Band bottom of a body-centred tetragonal array of quantum dots with space group I4/mmm

A particle in the infinite continuum has H = −∇²/(4π²) + V. The cell is spanned by perpendicular vectors of lengths 1, 1 and 1.5, with the extra translation (1/2, 1/2, 1/2). With centres in fractional coordinates, V = −0.6 in cubes of side 0.16 (parallel to the axes) centred at (1/4, 1/4, 1/4), (1/4, 1/4, 3/4), (1/4, 3/4, 1/4) and (1/4, 3/4, 3/4); V = −0.3 in a cube of side 0.34 (parallel to the axes) centred at (0, 0, 0); and V = 0 elsewhere. Bound its least energy E₀.

Bounds are rounded outwards (lower ones down, upper ones up), and each term in a sum's upper bound is rounded up. Percentage widths come from the printed numbers.

The cubes fill f = 8×0.16³/1.5 ≈ 0.0218453 and 2×0.34³/1.5 ≈ 0.052405 of the cell. So ⟨V⟩ ≈ −0.028829, its variance is σ² ≈ 0.0117497, and −0.6 ≤ E₀ ≤ −0.02882. Wave vectors are listed in the reciprocal basis, so exp(2πi G·r) is periodic for integers G = (h, j, l) with h + j + l even, and |G|² = h² + j² + (4/9)l². The ground state is periodic, and every wave but the constant has kinetic energy t = |G|² ≥ 13/9. Temple's bound is ⟨V⟩ − σ²/(13/9 − 0.6 − ⟨V⟩) ≥ −0.0423. Capping all those t at 13/9 lowers H to 13/9 + V minus 13/9 times the projector on the constant. So E is a lower bound if 13/9 + V − E is positive, with harmonic mean at least 13/9. At E = −0.04056 that mean is 1/(0.0218453/(13/9 − 0.55944) + 0.052405/(13/9 − 0.25944) + 0.9257497/(13/9 + 0.04056)) ≈ 1.444448.

The Fourier coefficients are V(G) = Σ V f F S, where F is the product of sin x/x at x = π × side × each Cartesian component of G, and S is the mean of exp(−2πi G·r) over the centres. Let w sum |V(G)|² over a set of equivalent G, so that by Parseval the w total σ². Off the constant, H ≥ t − 0.6, so by the Schur complement any E below 38/45 with Σ w/(t − 0.6 − E) ≤ ⟨V⟩ − E is a lower bound. Try E = −0.03217, with F and w calculated from unrounded values:

G | count | t | F | S | w | w/(t − 0.56783) ≤
(1, 0, 1) | 8 | 13/9 | 0.941, 0.753 | 0, 1 | 0.001121 | 0.001279
(0, 0, 2) | 2 | 16/9 | 0.927, 0.695 | −1, 1 | 3.01×10⁻⁶ | 0.000003
(1, 1, 0) | 4 | 2 | 0.919, 0.673 | 0, 1 | 0.000448 | 0.000313
(1, 1, 2) | 8 | 34/9 | 0.851, 0.468 | 0, 1 | 0.000432 | 0.000135
(2, 0, 0) | 4 | 4 | 0.840, 0.395 | −1, 1 | 9.20×10⁻⁵ | 0.000027
(1, 0, 3) | 8 | 5 | 0.805, 0.324 | 0, 1 | 0.000208 | 0.000047
(2, 1, 1) | 16 | 49/9 | 0.790, 0.298 | 0, 1 | 0.000350 | 0.000072
(2, 0, 2) | 8 | 52/9 | 0.778, 0.275 | 1, 1 | 0.001686 | 0.000324

The remaining 0.0074097, or 63% of σ², has t ≥ 64/9 and adds at most 0.001133. The total, 0.003333, is under ⟨V⟩ − E ≥ 0.003341, so E₀ ≥ −0.03217, which beats −0.04056.

Now keep all waves below t = Λ, and write [g] for a function's matrix in them. Schur's bound subtracts ([V²] − [V]²)/(Λ − 0.6 − E) from [V]. Capping the kinetic energy at Λ replaces [V] by [1/(Λ + V − E)]⁻¹ − Λ + E, since a positive g is at least [1/g]⁻¹. Either way, E is a lower bound if t plus that matrix has no eigenvalue below E.

waves | Λ | Ritz (upper) | Schur | capped | width/(⟨V⟩ − E₀) | time
1 | 13/9 | −0.028 | −0.043 | −0.041 | 650% | 6 ms
15 | 34/9 | −0.0298 | −0.0332 | −0.0331 | 165% | 9 ms
59 | 64/9 | −0.0304 | −0.0317 | −0.0317 | 65% | 18 ms
153 | 121/9 | −0.03066 | −0.03115 | −0.03114 | 24% | 59 ms
379 | 229/9 | −0.03080 | −0.03096 | −0.03096 | 8.0% | 0.3 s
975 | 421/9 | −0.030828 | −0.030893 | −0.030892 | 3.2% | 2.9 s

So −0.030892 ≤ E₀ ≤ −0.030828. The table's percentages take ⟨V⟩ − E₀ as 0.001999. From 153 waves on, the width falls about as Λ^−1.6. The Ritz state has kinetic energy 0.0021, and 2.4% and 6.2% of its weight in the two sets of cubes, which fill 2.2% and 5.2%.

Second-order perturbation theory has Σw/t ≈ 0.000776 + 0.000002 + 0.000224 + 0.000114 + 0.000023 + 0.000042 + 0.000064 + 0.000292, plus at most 0.001042. Its energy, in [−0.03141, −0.03036], isn't placed on either side of E₀ by these bounds.

At other strengths:

V scaled by | ⟨V⟩ | capped, one wave | E₀ from 379 waves
−1 | 0.02883 | 0.02255 | [0.02696, 0.02710]
0.25 | −0.00721 | −0.00776 | [−0.007334, −0.007324]
1 | −0.02883 | −0.04056 | [−0.03096, −0.03080]
4 | −0.11532 | −1.03419 | [−0.1579, −0.1546]